Is the CCSD density matrix that of any state? Trans-1,2-disilylethylene (H₃SiCHCHSiH₃) with Si1–C1 at 2.7 Å, (8e, 8o)

The model geometry is C2h, with these bond lengths in Å: Si1–C1, Si2–C2 1.88; C1–C2 1.33; C1–H1, C2–H5 1.09; Si1–H2, Si1–H4, Si2–H7, Si2–H8 1.47; Si1–H3, Si2–H6 1.46. Angles: C2–C1–Si1 126°, H1–C1–Si1 117°, H3–Si1–C1 110°, H2–Si1–C1 109°. Dihedrals: H2–Si1–C1–C2 120°, Si2–C2–C1–Si1 180°, C2–C1–Si1–H3 0°, H5–C2–C1–Si1 0°, H1–C1–Si1–H3 180°. From there Si1–C1 is set to 2.7 Å, the pieces moving rigidly. H is the Coulomb Hamiltonian of 8 electrons in the 8 natural orbitals of a ¹A′ CASSCF/6-31G solution, with 20 inner orbitals (16 a′, 4 a″) kept full. This finite model is defined by its integrals in double precision, and its lower bounds say nothing about the continuum.

Orbitals (Cs labels; main atomic weights):
1 (a′): σ(C1–C2); C2 2p 40%, C1 2p 32%
2 (a′): σ(Si2–H6); H6 1s 53%, Si2 3p 36%
3 (a″): π(C1–C2); C2 2p 50%, C1 2p 48%
4 (a′): σ(Si1–C1); C1 2p 41%, Si1 3p 38%
5 (a′): σ*(Si1–C1); Si1 3p 41%, C1 2p 31%
6 (a″): π*(C1–C2); C1 2p 52%, C2 2p 47%
7 (a′): σ*(Si2–H6); H6 1s 40%, Si2 3p 32%
8 (a′): σ*(C1–C2); C1 2p 28%, C2 2p 24%, C2 2s 22%

The determinant Φ with occupations |22220000⟩ lies at −657.9707 hartree. E is H's lowest singlet eigenvalue, in millihartree (mEh) from there, and −E will be called the correlation energy. Which positivity conditions do the CCSD moments break, and does that take the CCSD energy below E?

Energy bounds are rounded outwards (lower ones down, upper ones up), and the Hartree–Fock, MP2, CCSD and CCSD(T) energies towards E. The bounds' gaps, and the percentages that follow, come from the printed numbers.

⟨H⟩ is linear in the one- and two-electron density matrices (the moments), so its minimum under conditions that every state obeys is a lower bound, here certified in interval arithmetic. The minimizing moments are called the optimum. With annihilators a, occupations n = a†a and their total N, ⟨B†B⟩ ≥ 0 for any linear combination B of monomials aa (D), a†a† (Q) or a†a (G). For aaa (T1) or a†aa (T2), the three-electron terms cancel in ⟨B†B + BB†⟩ ≥ 0. The moments are spin-invariant, and obey the sum rules ⟨X(N − 8)⟩ = ⟨XS_z⟩ = 0 for X = 1 or a†a.

Full CI (924 ¹A′ functions) gives a state Ψ with the leading weights |22220000⟩ 0.884, |22202000⟩ 0.051, |22020200⟩ 0.029, |22111100⟩ 0.0078, |20220020⟩ 0.0077, |12120101⟩ 0.0071. Ψ proves E ≤ −112.614 and is numerically exact, so a lower bound's gap to that is its own slack. MP2, CCSD (iterated from the CISD amplitudes) and CCSD(T) are floating-point values for the same H, on the restricted Hartree–Fock solution that Φ relaxes to. Its HOMO–LUMO gap is 0.51 hartree. In mEh from Φ, it lies at −0.207, MP2 at −81.602, CCSD at −111.913 and CCSD(T) at −112.266.

The CCSD moments are symmetrized matrix elements between its left (Λ) and right states. They obey the sum rules and give its energy, but since the two states differ, squares need not be positive. Like the optima, they are uncertified. In this selection, n with no arrow counts both spins, and S is an orbital's spin.
rounded mean of | Ψ | CCSD | DQG+T1+T2 | DQG
n₁ | 1.982 | 1.983 | 1.982 | 1.980
n₂ | 1.980 | 1.980 | 1.980 | 1.980
n₃ | 1.917 | 1.918 | 1.916 | 1.904
n₄ | 1.880 | 1.881 | 1.880 | 1.875
n₅ | 0.120 | 0.119 | 0.121 | 0.128
n₆ | 0.083 | 0.082 | 0.084 | 0.094
n₇ | 0.020 | 0.020 | 0.020 | 0.021
n₈ | 0.017 | 0.017 | 0.017 | 0.019
a†₅↑a†₅↓a₄↓a₄↑ | −0.226 | −0.225 | −0.226 | −0.235
a†₆↑a†₆↓a₃↓a₃↑ | −0.174 | −0.174 | −0.175 | −0.186
a†₇↑a†₇↓a₂↓a₂↑ | −0.093 | −0.092 | −0.093 | −0.093
S₅·S₆ | −0.006 | −0.007 | −0.007 | −0.006
S₃·S₄ | −0.006 | −0.006 | −0.006 | −0.004

An eigenvalue is the least value of a condition's mean square over B with coefficients of norm 1. For the CCSD moments:
condition | eigenvalue | its operator B
D | −0.00039 | 0.69 a₆↓a₅↑ − 0.69 a₆↑a₅↓ + 0.14 a₈↓a₆↑ − 0.14 a₈↑a₆↓ + …
Q | −0.00042 | 0.69 a†₃↑a†₄↓ − 0.69 a†₃↓a†₄↑ − 0.12 a†₁↑a†₃↓ + 0.12 a†₁↓a†₃↑ + …
G | −0.00057 | 0.73 a†₃↑a₆↓ + 0.65 a†₄↑a₅↓ − 0.12 a†₅↑a₄↓ − 0.11 a†₆↑a₃↓ + …
T1 | −0.00003 | 0.60 a₆↓a₆↑a₁↑ + 0.51 a₅↓a₅↑a₄↑ + 0.30 a₈↑a₆↓a₃↑ − 0.28 a₈↓a₈↑a₁↑ − 0.17 a₈↑a₅↓a₄↑ + …
T2 | −0.00061 | 0.51 n₅↓a₄↑ + 0.50 n₅↑a₄↑ − 0.38 n₄↓a₄↑ − 0.34 a†₄↓a₅↓a₅↑ − 0.18 a†₆↑a₅↑a₃↑ + …

CCSD violates D, for example on orbitals 4 [σ(Si1–C1)], 5 [σ*(Si1–C1)] and 8 [σ*(C1–C2)]. Take B₁ = a₄↓a₄↑, B₂ = a₅↓a₅↑ and B₃ = a₈↓a₈↑.
rounded mean of | Ψ | CCSD
B₁†B₁ = n₄↑n₄↓ | 0.93515 | 0.93546
B₂†B₂ = n₅↑n₅↓ | 0.05496 | 0.05427
B₃†B₃ = n₈↑n₈↓ | 0.00297 | 0.00281
B₁†B₂ = a†₄↑a†₄↓a₅↓a₅↑ | −0.22608 | −0.22539
B₁†B₃ = a†₄↑a†₄↓a₈↓a₈↑ | −0.00437 | −0.00433
B₂†B₃ = a†₅↑a†₅↓a₈↓a₈↑ | 0.00154 | 0.00154
For B = 4B₁ + 17B₂ − 3B₃, the last column gives ⟨B†B⟩ = 16×0.93546 + 289×0.05427 + 9×0.00281 − 136×0.22539 + 24×0.00433 − 102×0.00154 = −0.02952, against 0.07349 in Ψ.

CCSD violates Q, for example on orbitals 1 [σ(C1–C2)], 3 [π(C1–C2)] and 6 [π*(C1–C2)]. Take B₁ = a†₆↑a†₆↓, B₂ = a†₃↑a†₃↓ and B₃ = a†₁↑a†₁↓.
rounded mean of | Ψ | CCSD
B₁†B₁ = (1−n₆↑)(1−n₆↓) = 1 − n₆↑ − n₆↓ + n₆↑n₆↓ | 0.94982 | 0.95015
B₂†B₂ = (1−n₃↑)(1−n₃↓) = 1 − n₃↑ − n₃↓ + n₃↑n₃↓ | 0.03247 | 0.03172
B₃†B₃ = (1−n₁↑)(1−n₁↓) = 1 − n₁↑ − n₁↓ + n₁↑n₁↓ | 0.00362 | 0.00342
B₁†B₂ = a₆↓a₆↑a†₃↑a†₃↓ = a†₃↑a†₃↓a₆↓a₆↑ | −0.17433 | −0.17356
B₁†B₃ = a₆↓a₆↑a†₁↑a†₁↓ = a†₁↑a†₁↓a₆↓a₆↑ | −0.01113 | −0.01104
B₂†B₃ = a₃↓a₃↑a†₁↑a†₁↓ = a†₁↑a†₁↓a₃↓a₃↑ | 0.00282 | 0.00285
For B = 2B₁ + 11B₂ − 3B₃, the last column gives ⟨B†B⟩ = 4×0.95015 + 121×0.03172 + 9×0.00342 − 44×0.17356 + 12×0.01104 − 66×0.00285 = −0.02276, against 0.03765 in Ψ.

CCSD violates G, for example on orbitals 3 [π(C1–C2)], 4 [σ(Si1–C1)], 5 [σ*(Si1–C1)], 6 [π*(C1–C2)] and 8 [σ*(C1–C2)]. Take B₁ = a†₆↑a₄↓, B₂ = a†₃↑a₈↓ and B₃ = a†₃↑a₅↓.
rounded mean of | Ψ | CCSD
B₁†B₁ = n₄↓(1−n₆↑) = n₄↓ − n₄↓n₆↑ | 0.90360 | 0.90213
B₂†B₂ = (1−n₃↑)n₈↓ = n₈↓ − n₃↑n₈↓ | 0.00321 | 0.00280
B₃†B₃ = (1−n₃↑)n₅↓ = n₅↓ − n₃↑n₅↓ | 0.00493 | 0.00242
B₁†B₂ = a†₄↓a₆↑a†₃↑a₈↓ = −a†₃↑a†₄↓a₈↓a₆↑ | −0.00916 | −0.00877
B₁†B₃ = a†₄↓a₆↑a†₃↑a₅↓ = a†₃↑a†₄↓a₆↑a₅↓ | −0.04612 | −0.04511
B₂†B₃ = (1 − n₃↑)a†₈↓a₅↓ | −0.00034 | −0.00039
For B = B₁ + 5B₂ + 17B₃, the last column gives ⟨B†B⟩ = 0.90213 + 25×0.00280 + 289×0.00242 − 10×0.00877 − 34×0.04511 − 170×0.00039 = −0.01623, against 0.69114 in Ψ.

The lower bounds L are:
conditions | L | gap over −E | seconds
DQ | −664.287 | 490% | 0.1
DQG | −119.776 | 6.4% | 0.2
DQG+T1 | −114.461 | 1.6% | 0.6
DQG+T1+T2 | −112.970 | 0.32% | 4.9
Each comes with an identity ⟨H⟩ − L = a sum of squares, which holds for any moments that obey the sum rules. Split by condition, the certificates found give, in mEh:
certificate | moments | D | Q | G | T1 | T2 | rounding | ⟨H⟩ − L
DQ | Ψ | 354.638 | 197.035 | – | – | – | 0.000 | 551.673
DQ | CCSD | 355.753 | 196.621 | – | – | – | 0.000 | 552.374
DQG | Ψ | 1.108 | 0.768 | 5.286 | – | – | 0.000 | 7.162
DQG | CCSD | 0.955 | 0.728 | 6.180 | – | – | 0.000 | 7.863
DQG+T1 | Ψ | 0.148 | 0.093 | 1.050 | 0.556 | – | 0.000 | 1.847
DQG+T1 | CCSD | −0.030 | −0.042 | 2.005 | 0.615 | – | 0.000 | 2.548
DQG+T1+T2 | Ψ | 0.008 | 0.005 | 0.174 | 0.007 | 0.161 | 0.001 | 0.356
DQG+T1+T2 | CCSD | −0.013 | −0.004 | 0.530 | 0.017 | 0.527 | 0.000 | 1.057

CCSD is at least 0.701 mEh above E (about 0.62% of −E), although no state has its moments. CCSD(T) is at least 0.348 mEh above E (about 0.31% of −E). MP2 is at least 31.012 mEh above E (about 28% of −E).